Closing an energy window from both sides: 5 electrons in 6 orbitals of the carbon dioxide anion with its O1–C and C–O3 bonds stretched to 3.00 Å

The carbon dioxide anion (CO₂⁻, SMILES O=[C][O-], with its heavy atoms numbered from the left), with its O1–C and C–O3 bonds stretched from 1.25 to 3.00 Å. It lies in the yz plane. We keep 5 electrons in 6 delocalized ROHF/6-31G* orbitals of the doublet, named by their main parts, and freeze the other 18. Filled in the mean field: 1 = s(C), 2 = σ(O1–C–O3). Half filled: 3 = pz(C). Empty: 4 = σ*(O1–C) − σ*(C–O3), 5 = σ*(O1–C) + σ*(C–O3), 6 = px(C).

H = Σ h_pq E_pq + ½ Σ (pq|rs)(E_pq E_rs − δ_qr E_ps), where E_pq = a_p†a_q + b_p†b_q, and a and b annihilate up and down electrons. Our bounds are for this finite model, defined by these rounded integrals, with h_pq = h_qp, (pq|rs) = (qp|rs) = (rs|pq) and all others zero. All energies are in millihartree.
h11 = −2278, h22 = −1585, h33 = −1907, h44 = −756, h55 = −1053, h66 = −1971, h13 = 4, h14 = 107, h25 = 489, h34 = 111
(11|11) = 561, (11|22) = 427, (11|33) = 539, (11|44) = 190, (11|55) = 290, (11|66) = 562, (22|22) = 380, (22|33) = 401, (22|44) = 250, (22|55) = 307, (22|66) = 413, (33|33) = 557, (33|44) = 189, (33|55) = 278, (33|66) = 522, (44|44) = 444, (44|55) = 384, (44|66) = 185, (55|55) = 370, (55|66) = 282, (66|66) = 609
(12|12) = 80, (13|13) = 112, (14|14) = 5, (15|15) = 32, (16|16) = 116, (23|23) = 21, (24|24) = 77, (25|25) = 113, (26|26) = 20, (34|34) = 8, (35|35) = 10, (36|36) = 30, (45|45) = 261, (46|46) = 1, (56|56) = 9
(11|13) = −4, (11|14) = −33, (11|25) = −157, (11|34) = −39, (22|13) = 4, (22|14) = −16, (22|25) = −88, (22|34) = −18, (33|13) = −4, (33|14) = −31, (33|25) = −141, (33|34) = −41, (44|13) = 16, (44|14) = 14, (44|25) = 99, (44|34) = 22, (55|13) = 8, (55|14) = 2, (55|25) = 28, (55|34) = 7, (66|13) = −3, (66|14) = −34, (66|25) = −152, (66|34) = −38
(12|15) = −48, (12|23) = 4, (12|24) = 14, (12|35) = 4, (12|45) = 34, (13|14) = −11, (13|25) = 8, (13|34) = −8, (14|25) = 19, (14|34) = 6, (15|24) = 5, (15|35) = −1, (15|45) = 2, (16|36) = −1, (16|46) = −11, (23|24) = 8, (23|35) = −11, (23|45) = 19, (24|35) = 13, (24|45) = 140, (25|34) = 24, (26|56) = −13, (35|45) = 21, (36|46) = −3

We want a narrow window on the energy E of the lowest doublet. Is the lower bound or the trial state more at fault? The variational 2-RDM (two-electron reduced density matrix) lower bound, or bootstrap, is a semidefinite program. Its unknowns are the one- and two-body moments (expectation values), and it minimizes ⟨H⟩ under conditions that the true state meets. The moments that it finds, the minimizer, need not be those of any state. They can be taken real, and averaged over spin rotations and the changes of orbitals' signs that leave H unchanged. For an open shell, averaging over rotations makes the program smaller but the bound weaker. We start with the sum rules ⟨N⟩ = 5, ⟨E_pq N⟩ = 5⟨E_pq⟩ and ⟨S²⟩ = ¾, and with ⟨O†O⟩ ≥ 0 for every O that removes two electrons (the P condition), adds two (Q) or moves one (G). At each step we try further conditions, going on to larger ones, up to a limit, if none gains much. We shortlist them by their results, and from that list keep the cheapest that gains at least nine tenths as much as the best. We then try some larger trial states, and take the smallest that would gain more than that condition did. As if full CI were out of reach, we allow at most 178 coefficients.

For orbital 1, say, α1 = a1†a1, β1 = b1†b1, α1′ = 1 − α1, n1 = E11, m1 = 2 − n1, q1 = n1 − 1, S1 is its spin, and z1, s1 and d1 project on zero, single and double occupation. A configuration lists the number of electrons in each orbital. The upper bound comes from a cheap configuration-interaction (CI) trial state, here CI in the configurations 211001, 201011, 210101, 021011 and 111101, at −5463.112. Its main configurations, with their weights rounded down, are 211001 56.7%, 201011 39.9%, 210101 1.7%, 021011 0.87%, 111101 0.70%. We start from the minimizer's likeliest configuration, and add others, now and later, in order of their gains in perturbation theory. Numbers are computed in floating point unless they are called proved. Proved bounds are rounded outwards. Unproved energies and gains can be off by 1 in their last digit, as we round them so that they add up. Working uses the printed numbers, an expectation value given without working uses the unrounded moments, and a 0 may be a small number rounded.

Step 1. P, Q and G give −5496.444, which leaves a gap of 33.332. We show a few of the moments, rounded, in units of 10⁻⁴. We mostly pick ones that differ a lot from the trial state's, or that a test below depends on.
moment | meaning | trial state | minimizer
d5 | orbital 5 doubly occupied | 0 | 682
m2 | holes in σ(O1–C–O3) | 13906 | 7224
n5 | electrons in orbital 5 | 4081 | 3121
z1 | s(C) empty | 87 | 549
S1·S6 | spin correlation of s(C) and px(C) | −6 | 217
S2·S6 | spin correlation of σ(O1–C–O3) and px(C) | −3106 | −369
E52² | a pair from σ(O1–C–O3) to orbital 5 | 0 | −3214
Against the trial state, the minimizer changes the terms of H that move no electrons by +50.21. Among the others, it saves most on moving a pair from σ(O1–C–O3) to orbital 5 (−36.31), then a pair from s(C) to pz(C) (−22.01), then a pair from s(C) to px(C) (−14.24).

Erdahl's T1 condition is ⟨O†O + OO†⟩ ≥ 0 for any sum O of products of three annihilators. The three-body terms cancel. T2 is like T1, but for products of a creator followed by two annihilators. The negative eigenvalues of the whole T1 matrix, over spin orbitals, add up to −3932 in those units, with most weight on products of the orbitals 125 (15%), 225 (15%), 135 (8%) and 156 (7%). Those of T2 add up to −14912, led by 5†25 (10%), 5†56 (6%), 1†15 (5%) and 1†12 (5%).

To find the numbered tests, we scan thousands of simple inequalities at the minimizer, and pick a few that it breaks, favouring short ones with a large estimated gain.

(1) While orbital 5 holds one electron, the other orbitals have spin 0 or 1, to make ½ in all. Then S5·S = ½(S² + S5² − (S − S5)²) is ¾ or −¼. So S5·S ≥ −¼ s5.
⟨S5·S⟩ = ⟨¾ s5 + S1·S5 + S2·S5 + S3·S5 + S4·S5 + S5·S6⟩ = ¾(1756) + (−65) + (−680) + (−897) + (−47) + (−1275) = −1647
⟨¼ s5 + S5·S⟩ = ¼(1756) + (−1647) = −1208, which is impossible. The trial state gives 2.6.

(2) The spin of px(C) can couple to s(C) only while that holds one electron, and S1·S6 is −¾ in a singlet and ¼ in a triplet. So S1·S6 ≤ ¼ s1.
⟨¼ s1 − S1·S6⟩ = ¼(24) − 217 = −211, which is impossible. The trial state gives 23.1.

Braces limit O to some orbitals. Three sets in braces give the orbitals for each of O's three factors. Doublet or quartet limits O to that spin. We can ask that a few orbitals have a positive reduced density matrix, with only the electron numbers and spins that the other orbitals can complete. Its higher moments are new unknowns, shared with any other condition on those orbitals.
A condition's cost is its number of Lagrange multipliers: one for an equation or inequality, and r(r + 1)/2 for each spin block with r rows, which makes 2034 for P, Q and G. Its least eigenvalue is that of its matrix at the current minimizer, in the moments' units, with a row for each distinct product of operators. Its gain is the rise in the bound when we add it and solve again. A density matrix has a row for each allowed state. Higher moments are chosen to make the least eigenvalue as large as possible, even where kept conditions share them.
To search for good orbitals for a type of condition, we estimate the gains of many choices, solve with up to three of the most promising, and list the best. Other candidates may just take the orbitals of a numbered test. In all we solve with 12 conditions, and list 8.
condition | cost | least eigenvalue | gain
(2) alone | 1 | – | 2.306
(1) alone | 1 | – | 2.878
(1) for every choice of orbitals | 6 | – | 3.845
(2) for every choice of orbitals | 30 | – | 4.055
quartet T2 on {1,4,5} | 45 | −66 | 0.905
density matrix of {1,3,6} | 104 | −30 | 6.482
doublet T2 on {1,3,4}†{1}{2,5,6} | 171 | −308 | 5.608
T1 on {1}{1,3,4,6}{2,3,5,6} | 345 | −253 | 3.366
We keep the density matrix of {1,3,6}, and the gap falls to 26.850.

We can also lower the upper bound. The trial state has 13 coefficients, one for each spin-adapted configuration, and we try some with more.
trial state | coefficients | fall in energy
the same CI with 011021, 101111, 011201 and 012101 added | 24 | 5.546
CI with at most one singly occupied orbital | 60 | −16.327
multireference CISD (up to two electrons moved from 211001 or 201011) | 159 | 9.289
multireference CISD (up to two electrons moved from 211001, 201011 or 210101) | 178 | 9.294
We move to multireference CISD (up to two electrons moved from 211001 or 201011), at −5472.401, and the gap falls to 17.561.

Step 2. The unit is now 10⁻³.
moment | meaning | trial state | minimizer
q3 | excess electrons in pz(C) | −884 | −672
s3 | pz(C) singly occupied | 67 | 267
z1 | s(C) empty | 19 | 37
S5·S6 | spin correlation of orbital 5 and px(C) | −99 | −145
E52 | an electron from σ(O1–C–O3) to orbital 5 | 207 | 234

The negative eigenvalues of T1 add up to −254, led by 134 (22%), 136 (11%), 135 (8%) and 125 (8%). Those of T2 add up to −1581, led by 5†56 (10%), 5†25 (8%), 4†56 (6%) and 1†14 (4%).

(3) W = 2 S5·S6 + S2·S5 vanishes unless orbital 5 has an unpaired electron. If only orbital 6 has one too, W ≥ −3/2, and if only 2 has, W ≥ −¾. If both have, W is ¾ in the quartet and −¾ ± ½√3 in the doublets. So, rounding down, W ≥ −(13/8) s5.
⟨(13/8) s5 + 2 S5·S6 + S2·S5⟩ = (13/8)(140) + 2(−145) + (−64) = −126.5, which is impossible. The trial state gives 4.6.

(4) This tests the amplitude for moving an electron from s(C) to orbital 4 with the T2 operators u = b1†a1b6, v = b1†b4a6 and w = a4†a1a6, writing (u,v) for ⟨u†v + vu†⟩.
(u,u) = ⟨α1β1′β6 + α1′β1β6′⟩ = ⟨α1′ − α1′β1′ − α1′β6 + β1′β6⟩ = 38 − 37 − 18 + 18 = 1
(v,v) = ⟨β1′β4α6 + β1β4′α6′⟩ = ⟨1 − β1′ − β4 − α6 + β1′β4 + β1′α6 + β4α6⟩ = 1000 − 38 − 66 − 481 + 16 + 18 + 60 = 509
(w,w) = ⟨α1α4′α6 + α1′α4α6′⟩ = ⟨α6 + α1′α4 − α1′α6 − α4α6⟩ = 481 + 16 − 18 − 11 = 468
(u,v) = ⟨−a6†b4†b6a1⟩ = −60
(u,w) = ⟨a4†b6†b1a6⟩ = 60
(v,w) = ⟨a4†b4†b1a1⟩ = −4
For O = 12u + v − w, (O,O) = 144(1) + 509 + 468 + 24(−60) − 24(60) − 2(−4) = −1751, which is impossible. The trial state gives 794.

We solve with 20 conditions, and list 9. From a long list like this one we also drop some at random, but never the best of all.
condition | cost | least eigenvalue | gain
density matrix of {2,5,6} | 104 | −2.7 | 2.310
density matrix of {1,4,6} | 104 | −2.1 | 1.592
(3) for every choice of orbitals | 120 | – | 0.593
doublet T2 on {1,3,4}†{1}{2,5,6} | 171 | −18 | 2.099
T2 on {1,4,6} | 423 | −24 | 1.456
quartet T2 on {1,2,4,5}†{1,4,5,6}{2,4,5,6} | 820 | −38 | 2.430
T1 on {1,2,3,4,5} | 875 | −19 | 1.813
quartet T2 on {1,2,4,5}†{1,3,4,5,6}{2,3,4,5,6} | 1830 | −38 | 2.889
T2 on {1,4}†{1,2,5,6}{1,3,4,5} | 1947 | −23 | 3.913
We keep T2 on {1,4}†{1,2,5,6}{1,3,4,5}, and the gap falls to 13.648.

trial state | coefficients | fall in energy
the same CI with 020021, 002201 and 020201 added | 162 | 0.771
the same CI with 020021, 002201, 020201, 000221 and 010211 added | 165 | 0.798
CISDT (up to three electrons moved from 220001) | 172 | −1.817
The condition gained more, so the trial state stays.

Step 3. The unit is now 10⁻⁴.
moment | meaning | trial state | minimizer
m2 | holes in σ(O1–C–O3) | 4640 | 6838
s3 | pz(C) singly occupied | 670 | 3184
S4·S6 | spin correlation of orbital 4 and px(C) | −268 | −870
S5·S6 | spin correlation of orbital 5 and px(C) | −988 | −1592
E52 | an electron from σ(O1–C–O3) to orbital 5 | 2068 | 2321
Against the trial state, the minimizer changes the terms of H that move no electrons by +11.28. Among the others, it saves most on moving an electron from σ(O1–C–O3) to orbital 5 (−17.44).

The negative eigenvalues of T1 add up to −1807, led by 134 (27%), 135 (11%), 136 (10%) and 133 (9%). Those of T2 add up to −11907, led by 5†56 (14%), 5†25 (9%), 4†56 (8%) and 5†45 (3%).

(5) X = β5 + β6 − α4 − α5 takes integer values, so X(X − 1) ≥ 0.
⟨½X(X − 1)⟩ = ⟨α4 + α5 + α4α5 − α4β5 − α4β6 − α5β5 − α5β6 + β5β6⟩ = 743 + 1376 + 61 − 76 − 671 − 643 − 1113 + 52 = −271, which is impossible. The trial state gives 193.

(6) Let T = S4 + S5, the spin of orbitals 4 and 5, and R = S − T. They must couple to spin ½, so T·S = ½(S² + T² − R²) is 0 if T² = 0, and otherwise has these ranges: T² = ¾, −¼ to ¾; T² = 2, −½ to 1. So T² + 3 T·S ≥ 0.
⟨T²⟩ = ⟨¾ s4 + ¾ s5 + 2 S4·S5⟩ = ¾(1388) + ¾(1465) + 2(−23) ≈ 2094
⟨T·R⟩ = ⟨S1·S4 + S2·S4 + S3·S4 + S4·S6 + S1·S5 + S2·S5 + S3·S5 + S5·S6⟩ = −75 + (−82) + (−773) + (−870) + (−5) + (−597) + (−240) + (−1592) = −4234
With T·S = T² + T·R, ⟨T² + 3 T·S⟩ = ⟨4 T² + 3 T·R⟩ = 4(2094) + 3(−4234) = −4326, which is impossible. The trial state gives 334.

We solve with 12 conditions, and list 9.
condition | cost | least eigenvalue | gain
(6) alone | 1 | – | 2.024
(6) for every choice of orbitals | 15 | – | 2.941
density matrix of {4,5,6} | 104 | −21 | 0.464
(5) for every choice of orbitals | 120 | – | 0.235
density matrix of {2,3,5,6} | 846 | −11 | 3.827
quartet T2 on {2,3,4,5,6} | 1275 | −441 | 2.807
quartet T2 on {1,2,4,5}†{1,3,4,5,6}{2,3,4,5,6} | 1830 | −429 | 1.556
all of T1 | 2695 | −178 | 1.934
quartet T2 on {2,3,4,5,6}†{1,3,4,5,6}{2,3,4,5,6} | 2850 | −442 | 3.083
We keep the density matrix of {2,3,5,6}, and the gap falls to 9.821.

trial state | coefficients | fall in energy
the same CI with 020021, 002201 and 020201 added | 162 | 0.771
the same CI with 020021, 002201, 020201, 000221 and 010211 added | 165 | 0.798
The condition gained more, so the trial state stays.

Step 4.
moment | meaning | trial state | minimizer
q3 | excess electrons in pz(C) | −8836 | −5604
s3 | pz(C) singly occupied | 670 | 3840
S3·S4 | spin correlation of pz(C) and orbital 4 | −396 | −1150
S4·S6 | spin correlation of orbital 4 and px(C) | −268 | −1151
E52 | an electron from σ(O1–C–O3) to orbital 5 | 2068 | 2174

The negative eigenvalues of T1 add up to −1545, led by 134 (35%), 136 (14%), 135 (10%) and 133 (8%). Those of T2 add up to −7975, led by 4†46 (10%), 4†34 (8%), 4†24 (7%) and 2†14 (6%).

(7) The spin of orbital 4 can't pair fully with pz(C) and px(C) at once. They have spin j ≤ 1, and its product with a spin ½ is at least −(j + 1)/2. So S4·(S3 + S6) ≥ −s4.
⟨s4 + S3·S4 + S4·S6⟩ = 1679 + (−1150) + (−1151) = −622, which is impossible. The trial state gives 45.

We solve with 11 conditions, and list 7.
condition | cost | least eigenvalue | gain
(7) alone | 1 | – | 1.115
density matrix of {3,4,6} | 104 | −20 | 1.428
T2 on {3,4,6} | 423 | −177 | 0.457
density matrix of {1,3,4,6} | 846 | −7.9 | 3.480
all of T1 | 2695 | −161 | 1.347
quartet T2 on {2,3,4,5,6}†{1,3,4,5,6}{2,3,4,5,6} | 2850 | −247 | 1.160
doublet T2 on {1,2,4,5}†{2,4,5}{1,2,3,4} | 3240 | −71 | 0.606
We keep the density matrix of {1,3,4,6}, and the gap falls to 6.341.

trial state | coefficients | fall in energy
the same CI with 020021, 002201 and 020201 added | 162 | 0.771
the same CI with 020021, 002201, 020201, 000221 and 010211 added | 165 | 0.798
The condition gained more, so the trial state stays.

Step 5.
moment | meaning | trial state | minimizer
m2 | holes in σ(O1–C–O3) | 4640 | 6532
s3 | pz(C) singly occupied | 670 | 2402
E52 | an electron from σ(O1–C–O3) to orbital 5 | 2068 | 2409
E21E51 | electrons from s(C) to σ(O1–C–O3) and from s(C) to orbital 5 | 102 | 486
E32E53 | electrons from σ(O1–C–O3) to pz(C) and from pz(C) to orbital 5 | −33 | 482
Against the trial state, the minimizer changes the terms of H that move no electrons by +10.05. Among the others, it saves most on moving an electron from σ(O1–C–O3) to orbital 5 (−14.70).

The negative eigenvalues of T1 add up to −530, led by 135 (25%), 123 (20%), 134 (15%) and 125 (12%). Those of T2 add up to −2161, led by 1†12 (11%), 1†15 (9%), 1†13 (8%) and 1†14 (7%).

(8) This tests the amplitude for moving an electron from σ(O1–C–O3) to orbital 5 with the T1 operators u = a1b3a5, v = a1a2b3 and w = a1b2a3.
(u,u) = ⟨α1β3α5 + α1′β3′α5′⟩ = ⟨α1′ − α1′β3 − α1′α5 + β3α5⟩ = 290 − 228 − 108 + 315 = 269
(v,v) = ⟨α1α2β3 + α1′α2′β3′⟩ = ⟨β3 + α1′α2′ − α1′β3 − α2′β3⟩ = 1505 + 119 − 228 − 976 = 420
(w,w) = ⟨α1β2α3 + α1′β2′α3′⟩ = ⟨α3 + α1′β2′ − α1′α3 − β2′α3⟩ = 1505 + 146 − 224 − 976 = 451
(u,v) = ⟨a5†a2α1′ − a5†a2β3⟩ = −46 − 297 = −343
(u,w) = ⟨a5†b3†b2a3⟩ = 269
(v,w) = ⟨−a2†b3†b2a3⟩ = −190
For O = 7u + 4v − 2w, (O,O) = 49(269) + 16(420) + 4(451) + 56(−343) − 28(269) − 16(−190) = −1995, which is impossible. The trial state gives 1012. Mixing in 1995/3007 ≈ 66% of the trial state would repair it, so alone it can close at most that much of the gap.

We solve with 10 conditions, and list 7.
condition | cost | least eigenvalue | gain
(8) alone | 1 | – | 0.036
density matrix of {3,4,6} | 104 | 0.51 | 0.000
T1 on {1,2,3,5} | 220 | −89 | 0.200
density matrix of {1,2,4,5} | 846 | −2.4 | 1.954
T1 on {1,2,3,4,5} | 875 | −111 | 0.463
T2 on {1,2,4,5} | 2380 | −20 | 0.117
quartet T2 | 4095 | −67 | 0.874
The last addition has cut the gain of the density matrix of {3,4,6} from 1.428 to 0.000. We keep the density matrix of {1,2,4,5}, and the gap falls to 4.387.

trial state | coefficients | fall in energy
the same CI with 020021, 002201 and 020201 added | 162 | 0.771
the same CI with 020021, 002201, 020201, 000221 and 010211 added | 165 | 0.798
The condition gained more, so the trial state stays.

We stop here, at our limit of five steps.

T2′ extends T2 by letting each of its two squares add its own single annihilators, on any of the same orbitals, to O.
These five additions cost 4589. Leaving out each addition in turn would lose 0.000, 0.067, 4.605, 3.136 and 1.954. So the density matrix of {1,3,6} could now be dropped. For comparison, with the last trial state, P, Q and G would leave 18.282 with all of T1 at a cost of 2695, or 3.791 with all of T2′ at a cost of 30201.

For the member of the multiplet with Sz = S, which S₊ annihilates, instead of the average over rotations, P, Q and G alone would cost 5772 and leave an energy gap of 13.551.

For the conditions that we kept, the Lagrange multipliers write H as a constant plus terms with nonnegative expectation values (a sum-of-squares certificate, too long to print). Rounding them and the trial state, checking in exact arithmetic and rounding the result outwards proves −5476.788 ≤ E ≤ −5472.400.
Evaluating the certificate in the trial state shows where the remaining gap is, rounded so as to add up: 0.701 in P, 0.794 in Q, 1.495 in G, 0.006 in the density matrix of {1,3,6}, 0.186 in T2 on {1,4}†{1,2,5,6}{1,3,4,5}, 0.419 in the density matrix of {2,3,5,6}, 0.338 in the density matrix of {1,3,4,6} and 0.448 in the density matrix of {1,2,4,5}. Full CI, which is affordable here, gives −5473.199, so 0.798 of the gap is the trial state's own error.